What does it cost to align the spins of Tl¹⁴⁺?

The thallium ion Tl¹⁴⁺ has 67 electrons and a fixed nucleus, with H = Σᵢ(−½∇ᵢ² − 81/rᵢ) + W (continuum, nonrelativistic, atomic units), where W sums 1/rᵢⱼ over 2211 pairs. Bound the lowest energy E(S) at total spin S = 1/2, 11/2, 21/2, 31/2, 41/2, 51/2, 57/2, 65/2 and 67/2, and compare it with the ground state's, E₀.

Bounds, including those on the percentage cost of full polarization, are rounded outwards (lower ones down, upper ones up). Gaps and percentages come from the printed numbers.

The Hartree–Fock determinant [Kr] 4d¹⁰ 4f¹⁴ 5s² 5p⁵ ²P° gives E₀ ≤ −18900. A multiplet of spin S or more has a component with 67/2 + S electrons up and 67/2 − S down, which fill levels separately. Without W, shell n holds n² of each at −3280.5/n²:

S | up, by shell | down, by shell | Σ 1/(2n²) | E(S) ≥
1/2 | 1 + 4 + 9 + 16 + 4 | 1 + 4 + 9 + 16 + 3 | 207/50 | −27163
11/2 | 1 + 4 + 9 + 16 + 9 | 1 + 4 + 9 + 14 | 1647/400 | −27015
21/2 | 1 + 4 + 9 + 16 + 14 | 1 + 4 + 9 + 9 | 3249/800 | −26646
31/2 | 1 + 4 + 9 + 16 + 19 | 1 + 4 + 9 + 4 | 801/200 | −26277
41/2 | 1 + 4 + 9 + 16 + 24 | 1 + 4 + 8 | 883/225 | −25749
51/2 | 1 + 4 + 9 + 16 + 25 + 4 | 1 + 4 + 3 | 67/18 | −24422
57/2 | 1 + 4 + 9 + 16 + 25 + 7 | 1 + 4 | 259/72 | −23602
65/2 | 1 + 4 + 9 + 16 + 25 + 11 | 1 | 227/72 | −20686
67/2 | 1 + 4 + 9 + 16 + 25 + 12 | 0 | 8/3 | −17496

This already excludes S = 67/2 for the ground state. Smearing the 67 electrons to Gaussians of width s lowers their repulsion, and their difference from a screening charge (charges q shaped like exp(−r²/a²)) has a positive Coulomb energy. Dropping that square gives Onsager's inequality W ≥ Σᵢu(rᵢ) − D, with u(r) = maxₛ[Σq erf(r/√(a² + s²))/r − 1/(√(2π)s)] and D = ΣΣqq′/√(π(a² + a′²)). That leaves independent electrons, whose lowest levels we add up. In −½∇² − 81/r + u with no condition on the spin, (q, a) = (3.4, 0.025), (13.1, 0.089), (27.1, 0.26), (22.9, 0.56) gives D ≤ 6741.45 and, per electron, the lower bounds 1s² −2868.23, 2s² −495.90, 2p⁶ −479.46, 3s² −127.63, 3p⁶ −119.48, 3d¹⁰ −103.87, 4s² −37.14, 4p⁶ −33.47, 4d¹⁰ −26.58, 4f¹⁴ −17.17, 5s² −14.29, 5p⁵ −12.90, so E₀ ≥ −12490.22 − 6741.45 ≥ −19232.

Refitting the screening for each S, and taking a determinant of that spin, brackets each excitation energy:

S | determinant | E(S) ≤ | E(S) ≥ | E(S) − E₀
1/2 | [Kr] 4d¹⁰ 4f¹⁴ 5s² 5p⁵ | −18900 | −19232 | 0 to 332
11/2 | [Kr] 4d¹⁰ 4f¹² 5s 5p³ 5d⁵ | −18881 | −19209 | 0 to 351
21/2 | [Kr] 4d¹⁰ 4f⁷ 5s 5p³ 5d⁵ 5f⁵ | −18830 | −19149 | 0 to 402
31/2 | [Kr] 4d⁵ 4f⁷ 5s 5p³ 5d⁵ 5f⁷ 6s 6p² | −18718 | −19025 | 0 to 514
41/2 | [Ar] 3d⁹ 4s 4p³ 4d⁵ 4f⁷ 5s 5p³ 5d⁵ 5f⁷ 5g⁴ 6s 6p³ | −18473 | −18763 | 137 to 759
51/2 | [Ne] 3s² 3p⁵ 3d⁵ 4s 4p³ 4d⁵ 4f⁷ 5s 5p³ 5d⁵ 5f⁷ 5g⁹ 6s 6p³ | −17879 | −18140 | 760 to 1353
57/2 | [Ne] 3s 3p³ 3d⁵ 4s 4p³ 4d⁵ 4f⁷ 5s 5p³ 5d⁵ 5f⁷ 5g⁹ 6s 6p³ 6d³ | −17456 | −17697 | 1203 to 1776
65/2 | 1s² 2s 2p³ 3s 3p³ 3d⁵ 4s 4p³ 4d⁵ 4f⁷ 5s 5p³ 5d⁵ 5f⁷ 5g⁹ 6s 6p³ 6d⁵ 6f² | −15331 | −15517 | 3383 to 3901
67/2 | 1s 2s 2p³ 3s 3p³ 3d⁵ 4s 4p³ 4d⁵ 4f⁷ 5s 5p³ 5d⁵ 5f⁷ 5g⁹ 6s 6p³ 6d⁵ 6f³ | −12373 | −12529 | 6371 to 6859

Here are the certificates for four of these rows. For S = 31/2, (q, a) = (3.4, 0.025), (12.5, 0.088), (25, 0.24), (25.5, 0.74) and D ≤ 6122.87 (the unrounded sum of self-energies near 184, 708, 1039, 351 and cross terms near 524, 397, 132, 1379, 483, 925). For S = 41/2, (q, a) = (2.7, 0.022), (10.3, 0.075), (23.5, 0.21), (29.8, 0.72) and D ≤ 5861.16 (the unrounded sum of self-energies near 132, 564, 1049, 492 and cross terms near 401, 339, 126, 1225, 478, 1054). For S = 57/2, (q, a) = (2.6, 0.022), (9.8, 0.073), (19.4, 0.24), (34.4, 0.71) and D ≤ 5086.21 (the unrounded sum of self-energies near 123, 525, 626, 665 and cross terms near 377, 236, 142, 855, 533, 1005). For S = 67/2, (q, a) = (3.1, 0.038), (11.7, 0.13), (25.7, 0.37), (26.1, 0.88) and D ≤ 4234.86 (the unrounded sum of self-energies near 101, 420, 712, 309 and cross terms near 302, 242, 104, 865, 387, 793). Lower bounds on the filled levels:

subshell | S = 31/2 | S = 41/2 | S = 57/2 | S = 67/2
1s | 1↑ 1↓ −2881.35 | 1↑ 1↓ −2888.85 | 1↑ 1↓ −2922.91 | 1↑ −3013.36
2s | 1↑ 1↓ −508.78 | 1↑ 1↓ −516.16 | 1↑ 1↓ −545.40 | 1↑ −591.19
2p | 3↑ 3↓ −492.41 | 3↑ 3↓ −499.98 | 3↑ 3↓ −530.27 | 3↑ −582.82
3s | 1↑ 1↓ −139.63 | 1↑ 1↓ −145.28 | 1↑ −163.76 | 1↑ −182.65
3p | 3↑ 3↓ −131.56 | 3↑ 3↓ −137.40 | 3↑ −156.81 | 3↑ −177.62
3d | 5↑ 5↓ −116.14 | 5↑ 4↓ −122.41 | 5↑ −144.18 | 5↑ −167.71
4s | 1↑ 1↓ −46.00 | 1↑ −49.25 | 1↑ −56.97 | 1↑ −64.57
4p | 3↑ 3↓ −42.33 | 3↑ −45.62 | 3↑ −53.59 | 3↑ −61.74
4d | 5↑ −35.50 | 5↑ −38.89 | 5↑ −47.46 | 5↑ −56.21
4f | 7↑ −26.40 | 7↑ −30.01 | 7↑ −39.65 | 7↑ −48.26
5s | 1↑ −17.87 | 1↑ −19.01 | 1↑ −21.61 | 1↑ −24.69
5p | 3↑ −16.29 | 3↑ −17.40 | 3↑ −20.00 | 3↑ −23.19
5d | 5↑ −13.46 | 5↑ −14.51 | 5↑ −17.09 | 5↑ −20.29
5f | 7↑ −9.97 | 7↑ −10.90 | 7↑ −13.37 | 7↑ −16.19
5g | empty | 4↑ −7.38 | 9↑ −9.00 | 9↑ −11.11
6s | 1↑ −8.82 | 1↑ −9.20 | 1↑ −10.03 | 1↑ −11.05
6p | 2↑ −8.16 | 3↑ −8.52 | 3↑ −9.33 | 3↑ −10.34
6d | empty | empty | 3↑ −8.08 | 5↑ −9.00
6f | empty | empty | empty | 3↑ −7.23

So E(31/2) ≥ −12901.99 − 6122.87 ≥ −19025, E(41/2) ≥ −12901.52 − 5861.16 ≥ −18763, E(57/2) ≥ −12609.83 − 5086.21 ≥ −17697 and E(67/2) ≥ −8293.52 − 4234.86 ≥ −12529. As −18763 > −18900, every ground state of Tl¹⁴⁺ has S ≤ 39/2. S = 31/2 is not excluded: its determinant is 182 above the best one, but its gap is 307. Between neighbouring rows the bounds prove E(41/2) < E(51/2), E(51/2) < E(57/2), E(57/2) < E(65/2) and E(65/2) < E(67/2).

Each gap, split by evaluating the steps in the determinant, against its exchange energy X (uncertified):

S | gap | smearing loss | dropped square | the rest | X | gap/X
1/2 | 332 | 144 | 184 | 4 | 343 | 0.97
11/2 | 328 | 142 | 183 | 3 | 342 | 0.96
21/2 | 319 | 138 | 178 | 3 | 337 | 0.95
31/2 | 307 | 133 | 171 | 3 | 333 | 0.92
41/2 | 290 | 124 | 163 | 3 | 329 | 0.88
51/2 | 261 | 110 | 149 | 2 | 318 | 0.82
57/2 | 241 | 100 | 138 | 3 | 315 | 0.77
65/2 | 186 | 75 | 110 | 1 | 291 | 0.64
67/2 | 156 | 57 | 96 | 3 | 271 | 0.58

From S = 1/2 to 67/2 the antiparallel pairs, which no Fermi hole keeps apart, go from 1122 to 0, and the smearing loss from 42% to 21% of X. Full polarization costs between 33.7% and 35.7% of the total binding energy.